Rydberg blockade on a king's graph with vacancies (18 atoms), at detuning Δ = 6

18 atoms sit on a square grid of spacing 1 (dots are empty):
  1  2  3  .  4
  5  6  7  8  9
 10 11 12 13 14
 15 16 17  . 18
A radius of 1.6 blockades 45 pairs. No such pair may be doubly excited. In units of half the Rabi frequency, H = −Σ σˣᵢ − Δk on the allowed configurations, where k counts excited atoms and Δ = 6. Bound the lowest energy E₀.

Bounds, including those on Hψ/ψ, ⟨k⟩ and the cliques' levels, are rounded outwards (lower ones down, upper ones up). Widths come from the printed bounds.

Keeping the blockade only inside the cliques {1,2,5,6}, {3,7}, {4,8,9}, {10,11,15,16}, {12,13,17}, {14,18} enlarges the space, which can only lower the energy. Each clique is then a superatom whose drive grows as √size, with lowest level −(6 + √(36 + 4×4))/2 > −6.606, −(6 + √(36 + 4×3))/2 > −6.465 and −(6 + √(36 + 4×2))/2 > −6.317, so E₀ ≥ −2×6.606 − 2×6.465 − 2×6.317 = −38.776.

Off-diagonal elements are ≤ 0, so E₀ ≥ min Hψ/ψ for any ψ > 0 (Barta). The N(k) configurations with k excitations leave at most F(k) atoms free to be excited. Take ψ = 2.1ᵏ. Then Hψ/ψ (last column) is lowest for an excited set that leaves the most free:
k | N | such a set | its free atoms | F | −k/2.1 − 6k − 2.1F ≥
0 | 1 | {} | {1…18} | 18 | −37.8
1 | 18 | {4} | {1,2,3,5,6,7,10…18} | 15 | −37.98
2 | 108 | {4,14} | {1,2,3,5,6,7,10,11,12,15,16,17} | 12 | −38.16
3 | 272 | {1,3,4} | {10…18} | 9 | −38.33
4 | 304 | {1,3,4,14} | {10,11,12,15,16,17} | 6 | −38.51
5 | 150 | {1,3,4,10,12} | {14,18} | 2 | −36.59
6 | 27 | {1,3,4,10,12,14} | {} | 0 | −38.86
So this ψ gives E₀ ≥ −38.86. From above, ψ = 5.5ᵏ weights the rows by N×30.25ᵏ, mostly k = 4 (1.03%), k = 5 (15.35%) and k = 6 (83.59%). The unrounded weights give ⟨k⟩ ≥ 5.824, so E₀ ≤ −(6 + 2/5.5)⟨k⟩ ≤ −37.06.

Now let ψ be any function of k. Barta gives E₀ ≥ −38.13 if every ratio r(k) = ψ(k+1)/ψ(k) has F(k)r(k) ≤ 38.13 − 6k − k/r(k−1). Rounding each down:
  r(0) = 38.13/18 → 2.118
  r(1) = (38.13 − 6 − 1/2.118)/15 → 2.11
  r(2) = (38.13 − 12 − 2/2.11)/12 → 2.098
  r(3) = (38.13 − 18 − 3/2.098)/9 → 2.077
  r(4) = (38.13 − 24 − 4/2.077)/6 → 2.034
  r(5) = (38.13 − 30 − 5/2.034)/2 → 2.835
and finally 38.13 − 36 − 6/2.835 ≈ 0.014 ≥ 0. This is a tridiagonal eigenproblem with squared off-diagonals (k+1)F(k) = 18, 30, 36, 36, 30, 12. Rayleigh's upper bound replaces F(k) by its mean (k+1)N(k+1)/N(k), giving 18, 2²×108/18 ≈ 24.0, 3²×272/108 ≈ 22.7, 4²×304/272 ≈ 17.9, 5²×150/304 ≈ 12.3, 6²×27/150 ≈ 6.48.

Or each excited atom brings its own factor:
atoms | neighbours | factor | true occupation ≈
4, 18 | 4: {8,9} | 3.04 | 0.72
1, 15 | 1: {2,5,6} | 3.03 | 0.72
3, 17 | 3: {2,6,7,8} | 3.04 | 0.72
9, 14 | 9: {4,8,13,14} | 3.02 | 0.24
2, 16 | 2: {1,3,5,6,7} | 0.24 | <0.0001
5, 10 | 5: {1,2,6,10,11} | 3.03 | 0.24
7, 12 | 7: {2,3,6,8,11,12,13} | 3.02 | 0.24
8, 13 | 8: {3,4,7,9,12,13,14} | 0.35 | <0.0001
6, 11 | 6: {1,2,3,5,7,10,11,12} | 0.24 | <0.0001
Of the 880 configurations, none is worse than the first of these three:
  none excited, all free: −4×3.03 − 4×0.24 − 4×3.04 − 4×3.02 − 2×0.35 ≥ −38.020
  {3,4,5,13,16} excited, none free: −30 − 2/3.04 − 1/3.03 − 1/0.35 − 1/0.24 ≥ −38.012
  {1,3,4,11,13} excited, none free: −30 − 1/3.03 − 2/3.04 − 1/0.24 − 1/0.35 ≥ −38.012
So E₀ ≥ −38.020, against −38.86 with one factor.

Barta's and Rayleigh's bounds, each optimized separately, with parameters counted after symmetry and widths relative to the 1.6348 that driving provably gains below −36:
  ψ(k), from the two tridiagonal eigenvalues (6 parameters): [−38.1202, −37.0710], 64%
  a factor per excited atom (9 parameters): [−37.9827, −37.5830], 24%
  × a function of k (14 parameters): [−37.9130, −37.5831], 20%
  × a factor per free atom (21 parameters, 0.2 s): [−37.6510, −37.6334], 1.1%
  × pair factors at distance 2 in the blockade graph (45 parameters, 0.5 s): [−37.6480, −37.6335], 0.89%
  eigenvector (all 880 configurations): [−37.6349, −37.6348]

Eigenvectors also give E₀ ≥ −36.2001 at Δ = 5.75 and −39.0745 at 6.25. By concavity in Δ, the ground state's ⟨k⟩ lies between 4(37.6348 − 36.2001) = 5.7388 and 4(39.0745 − 37.6348) = 5.7588. So a measurement finds one of the 27 maximum independent sets with probability ≥ ⟨k⟩ − 5 ≥ 0.7388 (numerically 0.77).